Thermal correlation of the spin-½ transverse-field Ising ferromagnet on the chain with third neighbours at T = 5

The infinite chain with third neighbours has a site at each integer. Sites that differ by 1 share a bond of type 1, and those that differ by 3 share a bond of type 2. Each site has Pauli matrices X, Y, Z, and H is the sum of −XᵢXⱼ over bonds of type 1, −(1/2) XᵢXⱼ over bonds of type 2 and −3 Zᵢ over sites. Bound ⟨X₁X₂⟩, where spin 1 is on the site at 0 and spin 2 is on the site at 1, in any equilibrium state at temperature T = 5 that has all of H's symmetries.

Bounds are rounded outwards (lower ones down, upper ones up), unless marked "about". Gaps come from the printed numbers.

In equilibrium no local operator a can lower the free energy, which gives the energy–entropy balance ⟨a†[H,a]⟩/T ≥ ⟨a†a⟩ ln(⟨a†a⟩/⟨aa†⟩). The right side is convex, and so at least its tangent (1 + t)⟨a†a⟩ − c⟨aa†⟩ whenever c ≥ eᵗ.

Let spins 3, 4, 5, 6, 7 and 8 be those at positions −1, 3, −3, 2, 4 and −2. Then [H, X₁] = −6iY₁ and [H, Z₁] = 2iY₁X₂ + 2iY₁X₃ + iY₁X₄ + iY₁X₅, and so on. Symmetry, with complex conjugation, reduces the averages needed below to m₁ = ⟨X₁X₂⟩, m₂ = ⟨Y₁Y₂⟩, m₃ = ⟨X₁X₄⟩, m₄ = ⟨Z₁X₂X₃⟩, m₅ = ⟨Z₁X₂X₅⟩, m₆ = ⟨Z₁X₂X₄⟩, m₇ = ⟨Z₁Z₂⟩, m₈ = ⟨X₂X₃⟩, m₉ = ⟨X₂X₅⟩ and m₁₀ = ⟨Z₁⟩. Each inequality is scaled to whole numbers.

For a lower bound:
a = Z₂ − X₁X₂ − Y₁Y₂ + Z₁ has ⟨a†a⟩ = 4, ⟨aa†⟩ = 4 and ⟨a†[H,a]⟩ = 12m₁ − 4m₂ + 8m₃ + 8m₄ + 4m₅ + 4m₆, and with t = 0, c = 1 gives 3m₁ − m₂ + 2m₃ + 2m₄ + m₅ + m₆ ≥ 0.
a = Z₂ − iX₁Y₂ + iY₁X₂ − Z₁ has ⟨a†a⟩ = 4 − 4m₁ − 4m₂ − 4m₇, ⟨aa†⟩ = 4 + 4m₁ + 4m₂ − 4m₇ and ⟨a†[H,a]⟩ = −8 + 16m₁ + 8m₂ + 8m₃ + 8m₇ − 12m₈ − 4m₉, and with t = 1/4, c = 9/7 gives −51 + 467m₁ + 411m₂ + 56m₃ + 51m₇ − 84m₈ − 28m₉ ≥ 0.
a = Z₂ − X₁X₂ − iX₁Y₂ + Z₁ has ⟨a†a⟩ = 4 − 2m₁ + 2m₂ + 2m₇ − 2m₁₀, ⟨aa†⟩ = 4 + 2m₁ − 2m₂ + 2m₇ + 2m₁₀ and ⟨a†[H,a]⟩ = −16 + 24m₁ − 16m₂ + 6m₃ + 4m₄ + 2m₅ + 2m₆ − 16m₇ − 6m₈ − 2m₉ + 28m₁₀, and with t = −1/4, c = 11/14 gives −214 + 551m₁ − 439m₂ + 84m₃ + 56m₄ + 28m₅ + 28m₆ − 219m₇ − 84m₈ − 28m₉ + 607m₁₀ ≥ 0.
The positive operator (1 + X₂X₄)(1 − X₁X₄) gives 1 − m₁ − m₃ + m₈ ≥ 0.
Stationarity, ⟨[H, X₁Y₂]⟩ = 0, gives 6m₁ − 6m₂ − 2m₄ − m₅ − m₆ − 2m₁₀ = 0.
Added with weights 262, 6, 1, 573, 289, these make 53 + 5300m₁ + 31m₂ + 371m₃ + 2m₄ + m₅ + m₆ + 87m₇ − 15m₈ − 196m₉ + 29m₁₀ ≥ 0. As no m exceeds 1 in size, m₁ ≥ −393/2650, about −0.148.

For an upper bound:
a = Z₂ + X₁X₂ + Z₁ has ⟨a†a⟩ = 3 + 2m₇, ⟨aa†⟩ = 3 + 2m₇ and ⟨a†[H,a]⟩ = −4m₁ + 8m₂ + 4m₃ − 4m₄ − 2m₅ − 2m₆ + 8m₁₀, and with t = 0, c = 1 gives −2m₁ + 4m₂ + 2m₃ − 2m₄ − m₅ − m₆ + 4m₁₀ ≥ 0.
a = Z₂ + iX₁Y₂ − iY₁X₂ − Z₁ has ⟨a†a⟩ = 4 + 4m₁ + 4m₂ − 4m₇, ⟨aa†⟩ = 4 − 4m₁ − 4m₂ − 4m₇ and ⟨a†[H,a]⟩ = 8 + 16m₁ + 8m₂ + 8m₃ − 8m₇ + 12m₈ + 4m₉, and with t = 3/2, c = 9/2 gives 12 − 31m₁ − 33m₂ + 2m₃ − 12m₇ + 3m₈ + m₉ ≥ 0.
a = X₂ − iY₂ − iY₁ − Z₁X₂ has ⟨a†a⟩ = 4 + 2m₁ + 2m₂ − 2m₇, ⟨aa†⟩ = 4 − 2m₁ + 2m₂ + 2m₇ − 4m₁₀ and ⟨a†[H,a]⟩ = 16 + 18m₁ + 10m₂ + 6m₃ − 2m₄ − m₅ − m₆ − 16m₇ + 6m₈ + 2m₉ + 10m₁₀, and with t = 3/2, c = 9/2 gives 56 − 52m₁ + 30m₂ + 6m₃ − 2m₄ − m₅ − m₆ + 54m₇ + 6m₈ + 2m₉ − 80m₁₀ ≥ 0.
The positive operator (1 − X₂X₄)(1 − X₁X₄) gives 1 + m₁ − m₃ − m₈ ≥ 0.
Stationarity, ⟨[H, X₁Y₂]⟩ = 0, gives −6m₁ + 6m₂ + 2m₄ + m₅ + m₆ + 2m₁₀ = 0.
Added with weights 13, 5, 1, 21, 14, these make 137 − 296m₁ + m₂ + 21m₃ − 6m₇ + 7m₉ ≥ 0. As no m exceeds 1 in size, m₁ ≤ 43/74, about 0.581.

Imposing this for every a on k connected sites, at 12 equally spaced t up to ±1.375, with stationarity and positive density matrices on k + 1 sites, is a semidefinite program. Gaps are relative to a 14-site cluster's uncertified 0.17.
k | shapes of k sites | unknown averages | m₁ ≥ | m₁ ≤ | gap | time
1 | 1 | 7 | −0.427 | 0.955 | 813% | 0.08 s
2 | 2 | 40 | 0.072 | 0.314 | 142% | 0.3 s
3 | 4 | 298 | 0.123 | 0.246 | 72% | 6 s

At k = 3, the range is [−0.724, 0.724] without the balance inequalities, [0.119, 0.486] with only the negative t, [0.100, 0.249] with only the positive t, and [0.121, 0.260] with four t up to ±1.125. Leaving out stationarity gives [0.088, 0.288]. At other temperatures, with the t spaced to suit, it is [0.045, 0.055] at T = 20, [0.081, 0.117] at T = 10, [0.145, 0.368] at T = 5/2 and [0.147, 0.366] at T = 5/4.